Choosing operators to bound an observable: 11 electrons in 7 orbitals of ClO at 2.15 Å

ClO, with its nuclei 2.15 Å apart along z. We keep 11 electrons in 7 localized ROHF/cc-pVTZ orbitals of the doublet, and freeze the other 14. Filled in the mean field: 1 = s(O), 2 = σ(Cl–O), 3 = px(O), 4 = py(Cl), 5 = px(Cl). Half filled: 6 = py(O). Empty: 7 = σ*(Cl–O).

Let a_p and b_p remove an up and a down electron from orbital p, and E_pq = a_p†a_q + b_p†b_q. Then H = Σ h_pq E_pq + ½ Σ (pq|rs) (E_pq E_rs − δ_qr E_ps) is defined by these rounded integrals, with h_pq = h_qp and (pq|rs) = (qp|rs) = (rs|pq). Any others are set to zero. That can drop small repulsion integrals, apart from their mean field, which we add to h. With that and the rounding, this H is only a model of the active space. Energies are in millihartree.
h11 = −6018, h22 = −4952, h33 = −5410, h44 = −3818, h55 = −3805, h66 = −5464, h77 = −4717, h12 = −275, h17 = 161, h27 = 706, h35 = −5, h46 = −138
(11|11) = 816, (11|22) = 509, (11|33) = 773, (11|44) = 227, (11|55) = 224, (11|66) = 785, (11|77) = 519, (22|22) = 521, (22|33) = 499, (22|44) = 363, (22|55) = 362, (22|66) = 504, (22|77) = 494, (33|33) = 803, (33|44) = 233, (33|55) = 231, (33|66) = 734, (33|77) = 501, (44|44) = 528, (44|55) = 473, (44|66) = 237, (44|77) = 371, (55|55) = 535, (55|66) = 231, (55|77) = 370, (66|66) = 830, (66|77) = 508, (77|77) = 499
(12|12) = 67, (13|13) = 155, (16|16) = 157, (17|17) = 77, (23|23) = 22, (24|24) = 16, (25|25) = 15, (26|26) = 21, (27|27) = 189, (36|36) = 40, (37|37) = 22, (45|45) = 29, (46|46) = 6, (47|47) = 18, (57|57) = 18, (67|67) = 23
(11|12) = −15, (11|17) = 31, (11|27) = −245, (11|35) = −6, (11|46) = 40, (22|12) = 45, (22|17) = −42, (22|27) = −63, (22|46) = 12, (33|12) = 16, (33|17) = −4, (33|27) = −224, (33|35) = −5, (33|46) = 37, (44|12) = 15, (44|17) = −31, (44|27) = 112, (44|46) = −26, (55|12) = 14, (55|17) = −30, (55|27) = 115, (55|35) = −2, (55|46) = −22, (66|12) = 16, (66|17) = −4, (66|27) = −229, (66|35) = −4, (66|46) = 43, (77|12) = 25, (77|17) = −28, (77|27) = −65, (77|35) = −2, (77|46) = 9
(12|17) = −70, (12|27) = −9, (12|35) = 2, (12|46) = 2, (13|15) = −3, (13|23) = 15, (13|25) = 6, (13|37) = −12, (13|57) = 2, (14|16) = 10, (14|26) = 2, (16|24) = 7, (16|26) = 14, (16|67) = −13, (17|27) = −6, (17|35) = −2, (23|25) = 4, (23|37) = −21, (23|57) = 2, (24|26) = 4, (24|47) = 16, (24|67) = −4, (25|57) = 16, (26|67) = −21, (27|35) = 2, (27|46) = −26, (34|36) = 3, (45|56) = −3

E₀ is the lowest energy of this finite-basis H for 11 electrons with total spin 1/2. ⟨H⟩ is linear in the moments γ_pq = ⟨E_pq⟩ and Γ(pq|rs) = ⟨E_pq E_rs⟩ − δ_qr γ_ps, the spin-free one- and two-electron reduced density matrices (RDMs). As H is real, we can take the state to be real, with γ_pq = γ_qp and Γ(pq|rs) = Γ(rs|pq) = Γ(qp|sr). Minimizing ⟨H⟩ over all values of the moments that meet a chosen set of necessary conditions is a semidefinite program, and gives a lower bound (the variational 2-RDM method, or bootstrap).

Our operators are the excitations E_pq, the triplet excitations M_pq = √6 b_p†a_q, the singlet pairs S_pq = b_q a_p + b_p a_q, the triplet pairs T_pq = √6 a_q a_p, the hole pairs S† and T†, and c_p = √2 a_p and c†. The square roots only clear fractions. Averaging a state over all directions of its spin leaves γ and Γ unchanged, so we always do so, for trial states too. Then γ and Γ determine the averages of our operators' products. Normal ordering gives
⟨E_pq†E_rs⟩ = δ_pr γ_qs + Γ(qp|rs)
⟨M_pq†M_rs⟩ = 3δ_pr γ_qs − Γ(qp|rs) − 2Γ(qs|rp)
⟨S_pq†S_rs⟩ = Γ(pr|qs) + Γ(ps|qr)
⟨T_pq†T_rs⟩ = Γ(pr|qs) − Γ(ps|qr)
For holes, add 2δ_pq w_rs + 2δ_rs w_pq − δ_ps w_rq − δ_rq w_ps to each Γ(pq|rs), where w = δ − γ.

The N-representability conditions that we impose are:
- Sum rules, two for the number of electrons and one for the total spin: Σ γ_pp = 11, Σ_r Γ(pq|rr) = 10γ_pq and Σ Γ(pq|qp) = −40.
- Box bounds: 0 ≤ γ_pp ≤ 2, 0 ≤ Γ(pp|qq) ≤ 4, and any other γ is within ±1 and Γ within ±2.
- ⟨A†A⟩ ≥ 0 for each single operator A above.
- The square O†O has ⟨O†O⟩ ≥ 0 for every real combination O of the operators in a chosen basis, so that their moment matrix ⟨A†B⟩ is positive semidefinite. It has a block for each type of operator, and the constant 1 counts as type E. Complete blocks give the P (S, T), Q (S†, T†) and G (E, M) conditions.

This H is small enough to diagonalize, so we do that first. To make a trial state, we take the main kets of the exact lowest state, and optimize and round their amplitudes. This trial state, which we don't normalize, gives an upper bound. In its kets, pq creates the singlet pair a_p†b_q† + a_q†b_p†, pp creates a_p†b_p†, and a lone p creates a_p†.
ψ = 100|11 22 33 44 55 6⟩ − 33|11 33 44 55 77 6⟩ − 16|11 33 44 55 67 2⟩ − 7|11 27 33 44 55 6⟩ − 6|11 22 33 55 66 4⟩ − 5|11 27 33 55 66 4⟩ − 5|12 33 44 55 77 6⟩ − 3|22 33 44 55 77 6⟩ − 2|11 22 33 44 77 6⟩ − 2|11 22 44 55 77 6⟩ − 2|11 33 55 66 77 4⟩ + 2|22 33 44 55 67 1⟩
Its energy is U ≈ −30615.383, and its correlation energy, counted from its first ket, is 74. The orbitals hold 1.99, 1.77, 2.00, 1.99, 2.00, 1.01 and 0.24 electrons. By the gap we mean U minus the lower bound, and by a gain or loss a rise or fall of the lower bound. We also solve with complete blocks beforehand, and use that bound and E₀ to judge our progress and decide when to stop.

We want to bound X = −0.25Γ(22|77) − 0.5Γ(27|72) in the lowest state with this number and spin. It is the correlation of the spins in orbitals 2 and 7, ⟨s_2·s_7⟩, and is 0.005 in ψ. That lowest state has ⟨H⟩ ≤ U, so we add that to the conditions, and find the least and the greatest X that they allow. We start from the 134 operators that come nearest to annihilating ψ, add 6 by a greedy search for the energy's bound, and drop 67 that add little to it. That gives this basis:
Block E: E12, E14, E16, E17, E24, E27, E33, E35, E42, E44, E46, E53, E66, E67, E72, E77
Block M: M12, M14, M16, M17, M22, M24, M27, M35, M44, M46, M55, M66, M77
Block S†: all but S14†, S26† and S67†
Block T†: all but T26† and T67†

We first find the interval that complete blocks allow, so that we can stop if ours gets nearly as narrow. At each step we look for single operators or groups of up to three that would rule out the solution at either end, and shortlist them by cheap estimates that use ψ. We try each candidate by solving for both ends again, and keep the one that narrows the interval most per operator. Those that we show or work through are picked afterwards: the winner, the best for each end and for the energy, and a sample that favours the better ones. We give each with the lowest eigenvalue that its block would have at each end's solution, and with what it would gain for the energy's own lower bound. The ends are rounded outwards, and their rises and falls follow from the rounded ends. Choices are made before rounding, and ties or very near ties are broken arbitrarily. Gains, losses and computed bounds follow from the rounded gaps, so a very small gain or loss shows as zero. Moments, matrix entries, weights and other diagnostics are each rounded from unrounded values, so they can disagree in the last digits, or show as zero when small. Numbers are computed in floating point unless they are called proved. Proved bounds are also rounded outwards, and the proof rounds U up. By the minimizer we mean the optimal moments, taken near their analytic centre if they aren't unique.

Step 1. Now −0.266 ≤ X ≤ 0.141, and the gap is 54.1. We try 26 candidates, and show 9.
The solution with the least X has Γ(27|66) = 0.87 (0.02 in ψ; coefficient −458 in ⟨H⟩, counting every term with this moment) and Γ(55|55) = 0.72 (2.00 in ψ). For A = E55, B = E66, C = E27 and D = E72,
⟨A†A⟩ = γ55 + Γ(55|55) = 2.08
⟨A†B⟩ = Γ(55|66) = 2.58, ⟨B†B⟩ = γ66 + Γ(66|66) = 3.24
⟨A†C⟩ = Γ(27|55) = 0.27, ⟨B†C⟩ = Γ(27|66) = 0.87, ⟨C†C⟩ = γ77 + Γ(27|72) = 0.79
⟨A†D⟩ = Γ(27|55) = 0.27, ⟨B†D⟩ = Γ(27|66) = 0.87, ⟨C†D⟩ = Γ(27|27) = −0.17, ⟨D†D⟩ = γ22 + Γ(27|72) = 1.59
So O = A − B + 0.7C + 0.4D has ⟨O†O⟩ = −0.61, against 1.1 in ψ.
add | eigenvalue at the least X | at the greatest | rise of the least X | fall of the greatest | gain for the energy
1 | −0.036 | −0.036 | 0.054 | 0.025 | 15.7
E11 | −0.034 | −0.015 | 0.016 | 0.002 | 5.1
E26 | −0.037 | −0.0081 | 0.005 | 0.001 | 0.1
E26, E76 | −0.037 | −0.34 | 0.005 | 0.007 | 2.1
E55 | −0.30 | −0.32 | 0.099 | 0.050 | 17.5
E62 | −0.085 | −0.52 | 0.003 | 0.018 | 2.2
M42, M47, M62 | −0.55 | −0.0036 | 0.000 | 0.000 | 0.1
S16, S26, S67 | 0.17 | −0.40 | 0.000 | 0.009 | 1.5
S26, S67 | 0.18 | −0.36 | 0.000 | 0.008 | 1.4
We keep E55, which counts the electrons in px(Cl).

Step 2. Now −0.167 ≤ X ≤ 0.091, and the gap is 36.6. We try 26 candidates, and show 7.
The solution with the greatest X has Γ(67|76) = −0.53 (−0.08 in ψ; coefficient 23 in ⟨H⟩), Γ(26|67) = 0.56 (0.26 in ψ; coefficient −42 in ⟨H⟩), γ22 = 1.53, γ27 = 0.05, γ77 = 0.59 and Γ(26|62) = −1.00. For O = E67 − 0.7 E62,
⟨O†O⟩ = [γ77 + Γ(67|76)] + 0.49[γ22 + Γ(26|62)] − 1.4[γ27 + Γ(26|67)] = 0.06 + 0.26 − 0.85 = −0.53, against 0.21 in ψ.
add | at the least | at the greatest | rise | fall | energy
1 | −0.0055 | −0.0049 | 0.003 | 0.001 | 0.2
E64 | −0.25 | −0.24 | 0.017 | 0.017 | 5.4
E62 | −0.25 | −0.39 | 0.015 | 0.019 | 11.0
M11 | −0.10 | −0.067 | 0.014 | 0.001 | 0.7
M33 | −0.020 | −0.25 | 0.001 | 0.007 | 0.3
M47, M76 | −0.0016 | −0.11 | 0.000 | 0.000 | 0.2
M72 | −0.26 | −0.075 | 0.019 | 0.001 | 6.6
We keep E64, which moves an electron from py(Cl) to py(O).

Step 3. Now −0.150 ≤ X ≤ 0.074, and the gap is 31.2. We try 27 candidates, and show 9.
The solution with the least X has Γ(67|76) = −0.41 (−0.08 in ψ; coefficient 23 in ⟨H⟩), γ27 = 0.25 (0.02 in ψ; coefficient 1412 in ⟨H⟩), γ22 = 1.64, γ77 = 0.42, Γ(26|62) = −1.04 and Γ(26|67) = 0.24. For O = E67 − 0.6 E62,
⟨O†O⟩ = [γ77 + Γ(67|76)] + 0.36[γ22 + Γ(26|62)] − 1.2[γ27 + Γ(26|67)] = 0.01 + 0.22 − 0.59 = −0.36, against 0.14 in ψ.
add | at the least | at the greatest | rise | fall | energy
1 | −0.0043 | −0.0043 | 0.001 | 0.001 | 0.4
E21 | −0.013 | −0.0025 | 0.003 | 0.001 | 0.1
E22 | −0.022 | −0.024 | 0.001 | 0.003 | 0.8
E62 | −0.32 | −0.39 | 0.021 | 0.019 | 12.2
M11 | −0.080 | −0.066 | 0.014 | 0.001 | 1.0
S26, S47, S67 | −0.24 | −0.0045 | 0.002 | 0.000 | 1.6
S14† | −0.065 | −0.025 | 0.006 | 0.000 | 0.0
S14†, S26† | −0.15 | −0.053 | 0.012 | 0.003 | 0.9
S67† | −0.21 | −0.042 | 0.002 | 0.006 | 1.7
We keep E62, which moves an electron from σ(Cl–O) to py(O).

Step 4. Now −0.129 ≤ X ≤ 0.055, and the gap is 19.04. We try 25 candidates, and show 8.
The solution with the least X has γ66 = 1.51 (1.01 in ψ). For A = T26† and B = T14†,
⟨A†A⟩ = 6 − 3γ22 − 3γ66 + Γ(22|66) − Γ(26|62) = 0
⟨A†B⟩ = Γ(12|46) − Γ(16|42) = 0.054, ⟨B†B⟩ = 6 − 3γ11 − 3γ44 + Γ(11|44) − Γ(14|41) = 0.01
So O = A − 0.9B has ⟨O†O⟩ = −0.089, against 0.31 in ψ.
add | at the least | at the greatest | rise | fall | energy
1 | −0.0089 | −0.0026 | 0.008 | 0.001 | 0.18
E11 | −0.017 | −0.016 | 0.009 | 0.007 | 0.91
E26 | −0.022 | −0.021 | 0.001 | 0.002 | 0.51
E71 | −0.017 | −0.024 | 0.007 | 0.005 | 2.11
M11 | −0.071 | −0.051 | 0.010 | 0.002 | 0.81
M72 | −0.28 | −0.016 | 0.014 | 0.000 | 0.24
S26†, S67† | −0.21 | −0.11 | 0.019 | 0.009 | 3.53
T26† | −0.060 | −0.014 | 0.000 | 0.001 | 0.11
We keep E11, which counts the electrons in s(O).

Step 5. Now −0.120 ≤ X ≤ 0.048, and the gap is 18.13. We try 23 candidates, and show 9.
The solution with the least X has Γ(22|77) = 0.43 (0.05 in ψ) and Γ(44|66) = 2.73 (2.00 in ψ). For A = M27, B = M46 and C = M72,
⟨A†A⟩ = 3γ77 − 2Γ(22|77) − Γ(27|72) = 0.30
⟨A†B⟩ = −2Γ(24|67) − Γ(27|64) = 0.24, ⟨B†B⟩ = 3γ66 − 2Γ(44|66) − Γ(46|64) = 0.28
⟨A†C⟩ = −3Γ(27|27) = 1.29, ⟨B†C⟩ = −2Γ(26|47) − Γ(27|46) = −0.31, ⟨C†C⟩ = 3γ22 − 2Γ(22|77) − Γ(27|72) = 4.33
So O = A − 0.6B − 0.3C has ⟨O†O⟩ = −0.38, against 0.073 in ψ.
add | at the least | at the greatest | rise | fall | energy
1 | −0.0022 | −0.0024 | 0.001 | 0.002 | 0.29
E21 | −0.0078 | −0.0030 | 0.001 | 0.001 | 0.15
E26 | −0.037 | −0.013 | 0.001 | 0.001 | 0.30
E32, E37 | −0.037 | −0.072 | 0.000 | 0.001 | 0.56
E71 | −0.011 | −0.020 | 0.006 | 0.006 | 1.68
M72 | −0.29 | −0.014 | 0.018 | 0.001 | 0.88
S11, S22, S77 | −0.031 | −0.025 | 0.000 | 0.000 | 0.16
S26†, S67† | −0.23 | −0.10 | 0.017 | 0.006 | 3.42
S67† | −0.11 | −0.0093 | 0.000 | 0.001 | 0.01
We keep M72, which moves an electron from σ(Cl–O) to σ*(Cl–O) and flips its spin.

Step 6. Now −0.1017 ≤ X ≤ 0.0468, and the gap is 17.25. We try 23 candidates, and show 10.
The solution with the least X has Γ(17|71) = −0.36 (−0.23 in ψ; coefficient 77 in ⟨H⟩) and Γ(17|72) = −0.11 (−0.03 in ψ; coefficient −12 in ⟨H⟩). For A = E17, B = E27, C = E46 and D = E71,
⟨A†A⟩ = γ77 + Γ(17|71) = 0.0369
⟨A†B⟩ = Γ(17|72) = −0.1096, ⟨B†B⟩ = γ77 + Γ(27|72) = 0.419
⟨A†C⟩ = Γ(17|64) = 0.0053, ⟨B†C⟩ = Γ(27|64) = −0.074, ⟨C†C⟩ = γ66 + Γ(46|64) = 0.15
⟨A†D⟩ = Γ(17|17) = −0.144, ⟨B†D⟩ = Γ(17|27) = 0.102, ⟨C†D⟩ = Γ(17|46) = −0.075, ⟨D†D⟩ = γ11 + Γ(17|71) = 1.62
So O = A + 0.3B + 0.13C + 0.08D has ⟨O†O⟩ = −0.0023, against 0.012 in ψ.
add | at the least | at the greatest | rise | fall | energy
1 | −0.0011 | −0.0024 | 0.0004 | 0.0024 | 0.68
E32, E37, E52 | −0.074 | −0.075 | 0.0018 | 0.0009 | 0.79
E32, E37, E57 | −0.089 | −0.070 | 0.0021 | 0.0009 | 0.79
E37, E52 | −0.045 | −0.029 | 0.0010 | 0.0004 | 0.28
E71 | −0.015 | −0.021 | 0.0090 | 0.0058 | 2.12
M11 | −0.055 | −0.037 | 0.0112 | 0.0016 | 1.37
M21 | −0.064 | −0.036 | 0.0070 | 0.0019 | 1.06
M53 | −0.095 | −0.023 | 0.0021 | 0.0006 | 0.31
M64 | −0.12 | −0.0079 | 0.0011 | 0.0001 | 0.12
T26† | −0.044 | −0.025 | 0.0009 | 0.0011 | 0.15
We keep E71, which moves an electron from s(O) to σ*(Cl–O).

Step 7. Now −0.0927 ≤ X ≤ 0.0410, and the gap is 15.13. We try 25 candidates, and show 7.
The solution with the greatest X has Γ(26|67) = 0.53 (0.26 in ψ; coefficient −42 in ⟨H⟩) and γ66 = 1.21 (1.01 in ψ). For A = S26† and B = S67†,
⟨A†A⟩ = 2 − γ22 − γ66 + Γ(22|66) + Γ(26|62) = 0.23
⟨A†B⟩ = −γ27 + Γ(26|67) + Γ(27|66) = 0.54, ⟨B†B⟩ = 2 − γ66 − γ77 + Γ(66|77) + Γ(67|76) = 0.89
So O = A − 0.6B has ⟨O†O⟩ = −0.10, against 0.15 in ψ.
add | at the least | at the greatest | rise | fall | energy
E32, E37, E57 | −0.070 | −0.052 | 0.0012 | 0.0003 | 0.51
E37, E52 | −0.039 | −0.015 | 0.0007 | 0.0001 | 0.27
E61 | −0.0042 | −0.00060 | 0.0003 | 0.0001 | 0.00
M11 | −0.037 | −0.017 | 0.0085 | 0.0003 | 0.49
M64 | −0.15 | −0.0081 | 0.0018 | 0.0002 | 0.17
S14† | −0.0082 | −0.0087 | 0.0003 | 0.0005 | 0.01
S26†, S67† | −0.14 | −0.10 | 0.0117 | 0.0063 | 2.67
We keep S26† and S67†.

Step 8. Now −0.0810 ≤ X ≤ 0.0347, and the gap is 12.46. We try 21 candidates, and show 9.
The solution with the greatest X has γ77 = 0.38 (0.24 in ψ) and Γ(22|44) = 3.33 (3.53 in ψ). For A = T24†, B = T47† and C = T67†,
⟨A†A⟩ = 6 − 3γ22 − 3γ44 + Γ(22|44) − Γ(24|42) = 0.001
⟨A†B⟩ = 3γ27 + Γ(24|47) − Γ(27|44) = 0.003, ⟨B†B⟩ = 6 − 3γ44 − 3γ77 + Γ(44|77) − Γ(47|74) = 0.01
⟨A†C⟩ = Γ(26|47) − Γ(27|46) = −0.20, ⟨B†C⟩ = −3γ46 + Γ(46|77) − Γ(47|76) = −0.19, ⟨C†C⟩ = 6 − 3γ66 − 3γ77 + Γ(66|77) − Γ(67|76) = 1.81
So O = A + 0.8B + 0.2C has ⟨O†O⟩ = −0.056, against 0.041 in ψ.
add | at the least | at the greatest | rise | fall | energy
E21 | −0.0079 | −0.0025 | 0.0037 | 0.0003 | 0.10
E26, E47, E76 | −0.078 | −0.032 | 0.0032 | 0.0010 | 0.31
E47 | −0.049 | −0.019 | 0.0018 | 0.0006 | 0.10
M11 | −0.025 | −0.010 | 0.0064 | 0.0008 | 0.62
M21 | −0.017 | −0.015 | 0.0046 | 0.0008 | 0.45
M26 | −0.0063 | −0.0040 | 0.0000 | 0.0001 | 0.01
S22, S66, S77 | 0.023 | −0.064 | 0.0000 | 0.0006 | 0.47
T26† | −0.066 | −0.024 | 0.0097 | 0.0035 | 1.46
T67† | −0.065 | −0.042 | 0.0026 | 0.0021 | 0.44
We keep T26†, which puts a triplet pair into σ(Cl–O) and py(O).

Step 9. Now −0.0713 ≤ X ≤ 0.0312, and the gap is 11.00. We try 25 candidates, and show 11.
The solution with the least X has γ66 = 1.52 (1.01 in ψ). For A = T24†, B = T26† and C = T67†,
⟨A†A⟩ = 6 − 3γ22 − 3γ44 + Γ(22|44) − Γ(24|42) = 0.04
⟨A†B⟩ = −3γ46 + Γ(22|46) − Γ(24|62) = 0.03, ⟨B†B⟩ = 6 − 3γ22 − 3γ66 + Γ(22|66) − Γ(26|62) = 0.03
⟨A†C⟩ = Γ(26|47) − Γ(27|46) = −0.37, ⟨B†C⟩ = 3γ27 + Γ(26|67) − Γ(27|66) = 0.17, ⟨C†C⟩ = 6 − 3γ66 − 3γ77 + Γ(66|77) − Γ(67|76) = 1.19
So O = A − 0.7B + 0.4C has ⟨O†O⟩ = −0.19, against 0.30 in ψ.
add | at the least | at the greatest | rise | fall | energy
1 | −0.00063 | −0.0021 | 0.0005 | 0.0018 | 0.67
E22 | −0.0012 | −0.016 | 0.0005 | 0.0018 | 0.67
E26 | −0.0020 | −0.0018 | 0.0004 | 0.0003 | 0.08
E26, E76 | −0.010 | −0.019 | 0.0014 | 0.0011 | 0.33
E74 | −0.0078 | −0.0019 | 0.0004 | 0.0000 | 0.05
M11 | −0.0087 | −0.0014 | 0.0013 | 0.0000 | 0.32
M21 | −0.016 | −0.0073 | 0.0006 | 0.0001 | 0.42
M71 | −0.016 | −0.0020 | 0.0009 | 0.0000 | 0.09
S22, S66, S77 | 0.043 | −0.11 | 0.0000 | 0.0007 | 0.39
S14† | −0.033 | −0.043 | 0.0029 | 0.0007 | 0.26
T67† | −0.17 | −0.084 | 0.0053 | 0.0017 | 0.56
We keep T67†, which puts a triplet pair into py(O) and σ*(Cl–O).

Step 10. Now −0.0660 ≤ X ≤ 0.0295, and the gap is 10.44. We try 24 candidates, and show 9.
The solution with the least X has γ66 = 1.56 (1.01 in ψ) and Γ(26|62) = −1.31 (−0.86 in ψ; coefficient 21 in ⟨H⟩). For A = S14† and B = S26†,
⟨A†A⟩ = 2 − γ11 − γ44 + Γ(11|44) + Γ(14|41) = 0
⟨A†B⟩ = Γ(12|46) + Γ(16|42) = −0.053, ⟨B†B⟩ = 2 − γ22 − γ66 + Γ(22|66) + Γ(26|62) = 0.06
So O = A + 0.6B has ⟨O†O⟩ = −0.042, against 0.051 in ψ.
add | at the least | at the greatest | rise | fall | energy
1 | −0.00044 | −0.0020 | 0.0002 | 0.0018 | 0.57
E22 | −0.0011 | −0.017 | 0.0002 | 0.0018 | 0.57
E61 | −0.000024 | −0.0049 | 0.0000 | 0.0004 | 0.02
M11 | −0.0075 | −0.0020 | 0.0010 | 0.0001 | 0.25
M21 | −0.010 | −0.0036 | 0.0006 | 0.0001 | 0.36
M53 | −0.095 | −0.0028 | 0.0024 | 0.0000 | 0.39
M71 | −0.015 | −0.0045 | 0.0012 | 0.0003 | 0.14
S22, S66, S77 | 0.021 | −0.12 | 0.0000 | 0.0008 | 0.40
S14† | −0.044 | −0.057 | 0.0022 | 0.0013 | 0.33
We keep S14†, which puts a singlet pair into s(O) and py(Cl).

Step 11. Now −0.0638 ≤ X ≤ 0.0282, and the gap is 10.11. We try 23 candidates, and show 8.
The solution with the least X has γ33 = 1.55 (2.00 in ψ) and Γ(22|77) = 0.19 (0.05 in ψ). For A = M27, B = M53, C = M22 and D = M72,
⟨A†A⟩ = 3γ77 − 2Γ(22|77) − Γ(27|72) = 0.498
⟨A†B⟩ = −2Γ(25|37) − Γ(27|35) = 0.159, ⟨B†B⟩ = 3γ33 − 2Γ(33|55) − Γ(35|53) = 0.20
⟨A†C⟩ = 3γ27 − 3Γ(22|27) = −0.04, ⟨B†C⟩ = −Γ(22|35) − 2Γ(23|52) = −0.08, ⟨C†C⟩ = 3γ22 − 3Γ(22|22) = 0.27
⟨A†D⟩ = −3Γ(27|27) = 1.45, ⟨B†D⟩ = −2Γ(23|57) − Γ(27|53) = 0.00, ⟨C†D⟩ = −3Γ(22|27) = −0.34, ⟨D†D⟩ = 3γ22 − 2Γ(22|77) − Γ(27|72) = 4.83
So O = A − 0.7B − 0.4C − 0.3D has ⟨O†O⟩ = −0.11, against 0.11 in ψ.
add | at the least | at the greatest | rise | fall | energy
E21 | −0.00050 | −0.0011 | 0.0003 | 0.0002 | 0.06
E22 | −0.00060 | −0.013 | 0.0001 | 0.0010 | 0.41
E32, E37 | −0.073 | −0.013 | 0.0016 | 0.0002 | 0.62
E32, E37, E52 | −0.081 | −0.014 | 0.0017 | 0.0002 | 0.63
E32, E37, E73 | −0.079 | −0.016 | 0.0018 | 0.0002 | 0.66
M33 | −0.037 | −0.00017 | 0.0018 | 0.0000 | 0.62
M53 | −0.092 | −0.0055 | 0.0021 | 0.0001 | 0.52
M71 | −0.016 | −0.0015 | 0.0015 | 0.0001 | 0.19
We keep M53, which moves an electron from px(O) to px(Cl) and flips its spin.

Step 12. Now −0.0617 ≤ X ≤ 0.0281, and the gap is 9.59. We try 21 candidates, and show 10.
The solution with the least X has Γ(11|77) = 0.59 (0.46 in ψ). For A = M17, B = M71 and C = M72,
⟨A†A⟩ = 3γ77 − 2Γ(11|77) − Γ(17|71) = 0.0221
⟨A†B⟩ = −3Γ(17|17) = 0.227, ⟨B†B⟩ = 3γ11 − 2Γ(11|77) − Γ(17|71) = 5.07
⟨A†C⟩ = −3Γ(17|27) = −0.264, ⟨B†C⟩ = 3γ12 − 2Γ(12|77) − Γ(17|72) = 0.05, ⟨C†C⟩ = 3γ22 − 2Γ(22|77) − Γ(27|72) = 4.84
So O = A − 0.05B + 0.05C has ⟨O†O⟩ = −0.0025, against 0.0036 in ψ.
add | at the least | at the greatest | rise | fall | energy
1 | −0.00037 | −0.0016 | 0.0003 | 0.0011 | 0.51
E22 | −0.0013 | −0.014 | 0.0003 | 0.0011 | 0.51
E26 | −0.00032 | −0.00091 | 0.0000 | 0.0001 | 0.02
E26, E47, E76 | −0.027 | −0.036 | 0.0018 | 0.0009 | 0.23
E74 | −0.000084 | −0.00040 | 0.0000 | 0.0000 | 0.01
E76 | −0.018 | −0.012 | 0.0015 | 0.0006 | 0.19
M33 | −0.000057 | −0.00039 | 0.0000 | 0.0000 | 0.16
M64 | −0.00081 | −0.000002 | 0.0001 | 0.0000 | 0.00
M71 | −0.018 | −0.0013 | 0.0017 | 0.0001 | 0.30
S22, S66, S77 | −0.037 | −0.17 | 0.0000 | 0.0009 | 0.18
We keep E76, which moves an electron from py(O) to σ*(Cl–O).

Step 13. Now −0.0602 ≤ X ≤ 0.0275, and the gap is 9.40. We try 21 candidates, and show 9.
The solution with the least X has Γ(11|77) = 0.59 (0.46 in ψ). For A = M17, B = M71 and C = M72,
⟨A†A⟩ = 3γ77 − 2Γ(11|77) − Γ(17|71) = 0.0234
⟨A†B⟩ = −3Γ(17|17) = 0.250, ⟨B†B⟩ = 3γ11 − 2Γ(11|77) − Γ(17|71) = 5.07
⟨A†C⟩ = −3Γ(17|27) = −0.262, ⟨B†C⟩ = 3γ12 − 2Γ(12|77) − Γ(17|72) = 0.05, ⟨C†C⟩ = 3γ22 − 2Γ(22|77) − Γ(27|72) = 4.84
So O = A − 0.05B + 0.05C has ⟨O†O⟩ = −0.0033, against 0.0036 in ψ.
add | at the least | at the greatest | rise | fall | energy
E22 | −0.0020 | −0.017 | 0.0005 | 0.0014 | 0.56
E26 | −0.0022 | −0.0059 | 0.0003 | 0.0002 | 0.03
E32, E37 | −0.000080 | −0.015 | 0.0000 | 0.0002 | 0.25
E37, E73 | −0.0067 | −0.0038 | 0.0003 | 0.0000 | 0.03
M11 | −0.0049 | −0.0018 | 0.0015 | 0.0002 | 0.47
M33 | −0.000076 | −0.00045 | 0.0000 | 0.0000 | 0.23
M71 | −0.019 | −0.0020 | 0.0019 | 0.0002 | 0.35
S12, S22, S77 | 0.083 | −0.048 | 0.0000 | 0.0004 | 0.14
S22, S66, S77 | 0.056 | −0.070 | 0.0000 | 0.0005 | 0.12
We keep M71, which moves an electron from s(O) to σ*(Cl–O) and flips its spin.

Step 14. Now −0.0583 ≤ X ≤ 0.0273, and the gap is 9.05. We try 20 candidates, and show 6.
The solution with the least X has Γ(11|77) = 0.59 (0.46 in ψ) and Γ(11|17) = −0.041 (−0.016 in ψ; coefficient 62 in ⟨H⟩). For A = M17, B = M11 and C = M27,
⟨A†A⟩ = 3γ77 − 2Γ(11|77) − Γ(17|71) = 0.0232
⟨A†B⟩ = 3γ17 − 3Γ(11|17) = 0.01302, ⟨B†B⟩ = 3γ11 − 3Γ(11|11) = 0.0148
⟨A†C⟩ = −2Γ(12|77) − Γ(17|72) = −0.0848, ⟨B†C⟩ = −Γ(11|27) − 2Γ(12|71) = −0.0025, ⟨C†C⟩ = 3γ77 − 2Γ(22|77) − Γ(27|72) = 0.530
So O = A − 0.8B + 0.16C has ⟨O†O⟩ = −0.0011, against 0.010 in ψ.
add | at the least | at the greatest | rise | fall | energy
1 | −0.00029 | −0.0019 | 0.0002 | 0.0014 | 0.39
E22 | −0.00074 | −0.018 | 0.0002 | 0.0014 | 0.39
E26 | −0.0023 | −0.0061 | 0.0004 | 0.0002 | 0.02
E37, E73 | −0.0079 | −0.0044 | 0.0003 | 0.0001 | 0.03
E61 | −0.00092 | −0.0041 | 0.0002 | 0.0002 | 0.03
M11 | −0.0063 | −0.00091 | 0.0021 | 0.0000 | 0.13
We keep M11, which flips the spin in s(O).

Step 15. Now −0.0562 ≤ X ≤ 0.0273, and the gap is 8.92. We try 19 candidates, and show 6.
The solution with the greatest X has γ66 = 1.08 (1.01 in ψ) and Γ(33|33) = 1.81 (2.00 in ψ). For A = E66, B = E33 and C = 1,
⟨A†A⟩ = γ66 + Γ(66|66) = 1.2353
⟨A†B⟩ = Γ(33|66) = 1.9672, ⟨B†B⟩ = γ33 + Γ(33|33) = 3.7197
⟨A†C⟩ = γ66 = 1.07713, ⟨B†C⟩ = γ33 = 1.90497, ⟨C†C⟩ = 1
So O = A + 0.9B − 2.8C has ⟨O†O⟩ = −0.0038, against 0.0088 in ψ.
add | at the least | at the greatest | rise | fall | energy
1 | −0.00039 | −0.0019 | 0.0002 | 0.0015 | 0.34
E22 | −0.0012 | −0.018 | 0.0002 | 0.0015 | 0.34
E74 | −0.00064 | −0.00023 | 0.0001 | 0.0001 | 0.02
M21 | −0.0023 | −0.00025 | 0.0005 | 0.0000 | 0.00
S12, S22, S77 | 0.083 | −0.049 | 0.0000 | 0.0005 | 0.05
S22, S77 | 0.10 | −0.036 | 0.0000 | 0.0003 | 0.01
We keep the constant.

We have added 16 operators. We stop here, because little is left to gain in this way. A greedy search for the energy's bound, in which we allow larger groups, would have added the constant, E26, E55, E62, E64, E71, E76, M11, M33, M72, S14†, S26†, S67†, T26† and T67† instead. It takes one more step, which we undo because it gains less per operator than this search's threshold for a last step, about 1.3% of the gap. For X the threshold was 0.4% of the interval's width, so the comparison isn't on equal terms.
basis | least X | greatest X | energy's gap
chosen for X | −0.056 | 0.026 | 8.58
chosen for the energy | −0.060 | 0.027 | 8.22
complete | −0.053 | 0.024 | 7.43

For a proof, we bound H + fX from below with our basis, where 1/|f| is about the multiplier of the energy condition at each end. The certificates, rounded to rational numbers and verified in exact arithmetic, prove that in every state with this number and spin:
⟨H⟩ + 200X ≥ −30626.59, so ⟨H⟩ ≤ −30615.38 gives X ≥ −0.057.
⟨H⟩ − 380X ≥ −30625.18, so ⟨H⟩ ≤ −30615.38 gives X ≤ 0.026.
So we have proved −0.057 ≤ X ≤ 0.026 in the lowest state of this H with this number and spin. The exact state from our earlier diagonalization has X ≈ 0.004.